Single positivity conditions for spinless fermions on a graph of six sites and ten bonds

The c are fermion operators, and n = c†c. There are N particles. Enclose the lowest eigenvalue E₀ of
  H = 8n₁n₂ + 8n₁n₃ + 8n₂n₃ + 8n₂n₄ + 8n₂n₅ + 8n₃n₄ + 8n₃n₅ + 8n₄n₅ + 8n₄n₆ + 8n₅n₆ − (c†₁c₂ + c†₁c₃ + c†₂c₃ + c†₂c₄ + c†₂c₅ + c†₃c₄ + c†₃c₅ + c†₄c₅ + c†₄c₆ + c†₅c₆ + h.c.); N = 3

Bounds are rounded outwards (lower ones down, upper ones up). Percentages come from the rounded numbers as printed.

H is unchanged by complex conjugation and the site permutations (1 6)(2 4 3 5) and (2 3). Average the ground state over the group that these generate, and write ≃ between operators that then have equal means. Then H ≃ −8c†₁c₂ − 4c†₂c₃ − 8c†₂c₄ + 32n₁n₂ + 16n₂n₃ + 32n₂n₄. The aim is to write this as a constant plus positive multiples of operators P with ⟨P⟩ ≥ 0. Below, |A|² is A†A. The standard conditions D, Q and G are A†A for A made of cc, c†c† and c†c, while T1 and T2 are A†A + AA† for ccc and c†cc.

With inequalities on single sites and bonds, the operators are
  P₁ = n₁n₂ (D)
  P₂ = (1 − n₁)(1 − n₂) = 1 − n₁ − n₂ + n₁n₂ (Q)
  P₃ = |n₁(1 − n₂) − c†₁c₂|² = n₁ + n₂ − 2n₁n₂ − (c†₁c₂ + h.c.) ≃ n₁ + n₂ − 2c†₁c₂ − 2n₁n₂
  P₄ = n₂n₃ (D)
  P₅ = (1 − n₂)(1 − n₃) = 1 − n₂ − n₃ + n₂n₃ ≃ 1 − 2n₂ + n₂n₃ (Q)
  P₆ = |n₂(1 − n₃) − c†₂c₃|² = n₂ + n₃ − 2n₂n₃ − (c†₂c₃ + h.c.) ≃ 2n₂ − 2c†₂c₃ − 2n₂n₃
  P₇ = n₂n₄ (D)
  P₈ = |n₂(1 − n₄) − c†₂c₄|² = n₂ + n₄ − 2n₂n₄ − (c†₂c₄ + h.c.) ≃ 2n₂ − 2c†₂c₄ − 2n₂n₄
Then H ≃ 36P₁ + 4P₂ + 4P₃ + 14P₄ + 6P₅ + 2P₆ + 40P₇ + 4P₈ − 10, so E₀ ≥ −10.

Allowing triangles and tetrahedra too, the new operators are
  P₉ = Σn − 3 ≃ −3 + 2n₁ + 4n₂ (mean 0)
  P₁₀ = |c†₁ + c†₂ + c†₃|² = 3 − n₁ − n₂ − n₃ − (c†₁c₂ + c†₁c₃ + c†₂c₃ + h.c.) ≃ 3 − n₁ − 2n₂ − 4c†₁c₂ − 2c†₂c₃
  P₁₁ = n₁n₂n₃ + (1 − n₁)(1 − n₂)(1 − n₃) = 1 − n₁ − n₂ − n₃ + n₁n₂ + n₁n₃ + n₂n₃ ≃ 1 − n₁ − 2n₂ + 2n₁n₂ + n₂n₃ (T1)
  P₁₂ = |c†₂ + c†₃ + c†₄ + c†₅|² = 4 − n₂ − n₃ − n₄ − n₅ − (c†₂c₃ + c†₂c₄ + c†₂c₅ + c†₃c₄ + c†₃c₅ + c†₄c₅ + h.c.) ≃ 4 − 4n₂ − 4c†₂c₃ − 8c†₂c₄
  P₁₃ = |c₂ + c₃ − c₄ − c₅|² = n₂ + n₃ + n₄ + n₅ + (c†₂c₃ − c†₂c₄ − c†₂c₅ − c†₃c₄ − c†₃c₅ + c†₄c₅ + h.c.) ≃ 4n₂ + 4c†₂c₃ − 8c†₂c₄
Then 2H ≃ 64P₇ + 18P₉ + 4P₁₀ + 32P₁₁ + P₁₂ + P₁₃ + 6, so E₀ ≥ 3.

Allowing sums of pairs on triangles too, the new operators are
  P₁₄ = (n₂ + n₃ + n₄ + n₅ − 1)(n₂ + n₃ + n₄ + n₅ − 2) = 2 − 2n₂ − 2n₃ − 2n₄ − 2n₅ + 2n₂n₃ + 2n₂n₄ + 2n₂n₅ + 2n₃n₄ + 2n₃n₅ + 2n₄n₅ ≃ 2 − 8n₂ + 4n₂n₃ + 8n₂n₄ (consecutive integers)
  P₁₅ = |c₂c₁ − c₃c₁ + c₃c₂|² = n₁n₂ + n₁n₃ + n₂n₃ − (n₁c†₂c₃ + n₂c†₁c₃ + n₃c†₁c₂ + h.c.) ≃ 2n₁n₂ + n₂n₃ − 2n₁c†₂c₃ − 4n₂c†₁c₃ (D)
  P₁₆ = |2c†₁c†₂ + 2c†₁c†₃ + c†₂c†₃|² = 9 − 8n₁ − 5n₂ − 5n₃ + 4n₁n₂ + 4n₁n₃ + n₂n₃ − (2c†₁c₂ − 2c†₁c₃ + 4c†₂c₃ − 4n₁c†₂c₃ + 2n₂c†₁c₃ − 2n₃c†₁c₂ + h.c.) ≃ 9 − 8n₁ − 10n₂ − 8c†₂c₃ + 8n₁n₂ + n₂n₃ + 8n₁c†₂c₃ (Q)
  P₁₇ = |2c†₁c†₂ − 2c†₁c†₃ − c†₂c†₃|² = 9 − 8n₁ − 5n₂ − 5n₃ + 4n₁n₂ + 4n₁n₃ + n₂n₃ − (2c†₁c₂ + 2c†₁c₃ − 4c†₂c₃ + 4n₁c†₂c₃ − 2n₂c†₁c₃ − 2n₃c†₁c₂ + h.c.) ≃ 9 − 8n₁ − 10n₂ − 8c†₁c₂ + 8c†₂c₃ + 8n₁n₂ + n₂n₃ − 8n₁c†₂c₃ + 8n₂c†₁c₃ (Q)
Then 8H ≃ 136P₇ + 96P₉ + 32P₁₁ + 4P₁₂ + 4P₁₃ + 15P₁₄ + 16P₁₅ + 12P₁₆ + 8P₁₇ + 30, so E₀ ≥ 15/4 = 3.75.

For an upper bound, take the state (unnormalized; a ket lists its sites' occupations, and its own creation operators stand in the order of those sites):
  |110100⟩ + |110010⟩ + 7|110001⟩ + |101100⟩ + |101010⟩ + 7|101001⟩ + 7|100101⟩ + 7|100011⟩ + |010101⟩ + |010011⟩ + |001101⟩ + |001011⟩ on sites 1, 2, 3, 4, 5 and 6, with ⟨c†₁c₂⟩ = ⟨c†₁c₃⟩ = ⟨c†₄c₆⟩ = ⟨c†₅c₆⟩ = 7/102, ⟨c†₂c₃⟩ = ⟨c†₄c₅⟩ = 53/204, ⟨c†₂c₄⟩ = ⟨c†₂c₅⟩ = ⟨c†₃c₄⟩ = ⟨c†₃c₅⟩ = 49/204, ⟨n₁n₂⟩ = ⟨n₁n₃⟩ = ⟨n₄n₆⟩ = ⟨n₅n₆⟩ = 1/4, ⟨n₂n₃⟩ = ⟨n₄n₅⟩ = 0, ⟨n₂n₄⟩ = ⟨n₂n₅⟩ = ⟨n₃n₄⟩ = ⟨n₃n₅⟩ = 1/102
This gives −8·(7/102) − 4·(53/204) − 8·(49/204) = −179/51 from the hopping and 32·(1/4) + 32·(1/102) = 424/51 from the interaction. So ⟨H⟩ = 245/51 ≤ 4.8040.

Hence 3.75 ≤ E₀ ≤ 4.8040, a gap of 30% of the energy that the trial state gains by hopping (3.510). Numerically (uncertified) E₀ ≈ 4.7830, so the lower bound has 98% of the slack.